A two-dimensional donor in a disc with a magnetic field: hypervirial bounds

In effective atomic units, H = ½(−i∇ + A)² − 2/r acts in the 2D continuum region r < 0.5, with ψ = 0 at r = 0.5. The vector potential A_φ = 4r describes a uniform field B = 8. States go as e^(imφ). Use moments of the density to locate E, the lowest level with m = −1, and its force on the wall at r = R = 0.5, meaning −∂E/∂R at fixed potential. Levels are counted within that sector.

Bounds, including intermediate ones, are rounded outwards (lower ones down, upper ones up), and the e at which the search starts is rounded down. Gaps come from the printed numbers.

Here ½(m/r + A_φ)² = 0.5/r² − 4 + 8r². With r = ½x and e = ½E, u = √r × (radial function) obeys −u″ + Qu = eu, where Q = (3/4)/x² − 2/x − 2 + x². Let ∫u² dx = 1 and w = u′(1)². For g(0) = 0, the commutator with g∂ + ∂g gives ⟨Dg⟩ = g(1)w, where Dg = ½g‴ + 2(e − Q)g′ − Q′g. So
  g = x: w = 2e + 2⟨1/x⟩ + 4 − 4⟨x²⟩
  g = x²: w = 4e⟨x⟩ − (3/2)⟨1/x⟩ + 6 + 8⟨x⟩ − 6⟨x³⟩
  g = x³: w = 6e⟨x²⟩ + 10⟨x⟩ + 12⟨x²⟩ − 8⟨x⁴⟩
  g = x⁴: w = 8e⟨x³⟩ + (15/2)⟨x⟩ + 14⟨x²⟩ + 16⟨x³⟩ − 10⟨x⁵⟩
  g = x⁵: w = 10e⟨x⁴⟩ + 24⟨x²⟩ + 18⟨x³⟩ + 20⟨x⁴⟩ − 12⟨x⁶⟩
  g = x⁶: w = 12e⟨x⁵⟩ + (105/2)⟨x³⟩ + 22⟨x⁴⟩ + 24⟨x⁵⟩ − 14⟨x⁷⟩
  g = x⁷: w = 14e⟨x⁶⟩ + 96⟨x⁴⟩ + 26⟨x⁵⟩ + 28⟨x⁶⟩ − 16⟨x⁸⟩
If Dg > 0 inside and g(1) ≤ 0, the two sides have opposite signs, so no level has that e. Dg is linear in e, so checking two energies excludes all between. The windows below are placed knowing the levels, from local-energy bounds.

The terms −4 + 8r² are at least −4. Removing the wall at r = 0.5 lowers every level, to the Coulomb level n = 1 + 1/2 = 3/2, so E ≥ −2²/(2·1.5²) − 4 ≥ −4.889. The search therefore starts at e = −3.

g = x − 3x² + 2x³ has g(1) = 0 and
  x·Dg = e(2x − 12x² + 12x³) + 13/2 − 14x − 4x² + 20x³ + 18x⁴ − 16x⁵.
At e = −3 that is 13/2 − 20x + 32x² − 16x³ + 18x⁴ − 16x⁵, whose coefficients of x^j(1 − x)^(5 − j) are 13/2, 25/2, 17, 25, 69/2, 9/2.
At e = 2 that is 13/2 − 10x − 28x² + 44x³ + 18x⁴ − 16x⁵, which stays above 0.61 on 0 < x < 1, coming closest near x = 0.51.
This excludes −3 ≤ e ≤ 2.

g = 2x + 2x² − 19x³ + 18x⁴ − 3x⁶ has g(1) = 0 and
  x·Dg = e(4x + 8x² − 114x³ + 144x⁴ − 36x⁶) + 1 + 20x − 39x² + 16x³ + (237/2)x⁴ + 86x⁵ − 252x⁶ + 42x⁸.
At e = 2 that is 1 + 28x − 23x² − 212x³ + (813/2)x⁴ + 86x⁵ − 324x⁶ + 42x⁸, whose coefficients of x^j(1 − x)^(8 − j) are 1, 36, 201, 294, 103/2, 168, 524, 242, 9/2.
At e = 5 that is 1 + 40x + x² − 554x³ + (1677/2)x⁴ + 86x⁵ − 432x⁶ + 42x⁸, which stays above 0.43 on 0 < x < 1, coming closest near x = 0.52.
This excludes 2 ≤ e ≤ 5.

g = x − 123x³ + 562x⁴ − 950x⁵ + 699x⁶ − 189x⁷ has g(1) = 0 and
  x·Dg = e(2x − 738x³ + 4496x⁴ − 9500x⁵ + 8388x⁶ − 2646x⁷) + 2 + 4x + 2985x² − 16412x³ + (57179/2)x⁴ − 20782x⁵ + 6242x⁶ + 6108x⁷ − 9786x⁸ + 3024x⁹.
At e = 17 that is 2 + 38x + 2985x² − 28958x³ + (210043/2)x⁴ − 182282x⁵ + 148838x⁶ − 38874x⁷ − 9786x⁸ + 3024x⁹, which stays above 1.9 on 0 < x < 1, coming closest near x = 0.
At e = 24 that is 2 + 52x + 2985x² − 34124x³ + (272987/2)x⁴ − 248782x⁵ + 207554x⁶ − 57396x⁷ − 9786x⁸ + 3024x⁹, which stays above 0.3 on 0 < x < 1, coming closest near x = 0.75.
This excludes 17 ≤ e ≤ 24.

Local-energy bounds show that the lowest level is the only one between e = 5 and 17, with the next Δ ≈ 33.4 higher. For each degree of g, linear programs extend chains of excluded windows inwards from those two values until the steps become small, each aimed part of the way to the known level and checked exactly. On what is left, any g with g(1) = 1 puts w between the extremes of Dg.
degree | new windows | e ≥ | e ≤ | gap/Δ | w ≥ | w ≤ | seconds
4 | 0 | 5 | 17 | 0.36 | 16 | 43 | 0.06
6 | 3 | 5 | 17 | 0.36 | 18 | 42 | 0.1
8 | 16 | 8.62 | 9.17 | 0.016 | 24.3 | 25.5 | 0.4
10 | 17 | 8.760 | 8.814 | 0.0016 | 24.579 | 24.677 | 0.5
12 | 11 | 8.790 | 8.803 | 3.9e-4 | 24.635 | 24.656 | 0.5
14 | 7 | 8.7965 | 8.8018 | 1.6e-4 | 24.6456 | 24.6546 | 0.5
16 | 9 | 8.7991 | 8.8013 | 6.6e-5 | 24.6500 | 24.6538 | 0.7
The best of these give 17.5982 ≤ E ≤ 17.6026, and the force w/(2R³) = w/0.25 lies between 98.600 and 98.616.

The eigenfunction has e ≈ 8.80, ⟨1/x⟩ ≈ 2.154, ⟨x⟩ ≈ 0.5341 and ⟨x²⟩ ≈ 0.3144 (uncertified), so the first relation reads w ≈ 17.60 + 4.31 + 4.00 − 1.26 ≈ 24.7.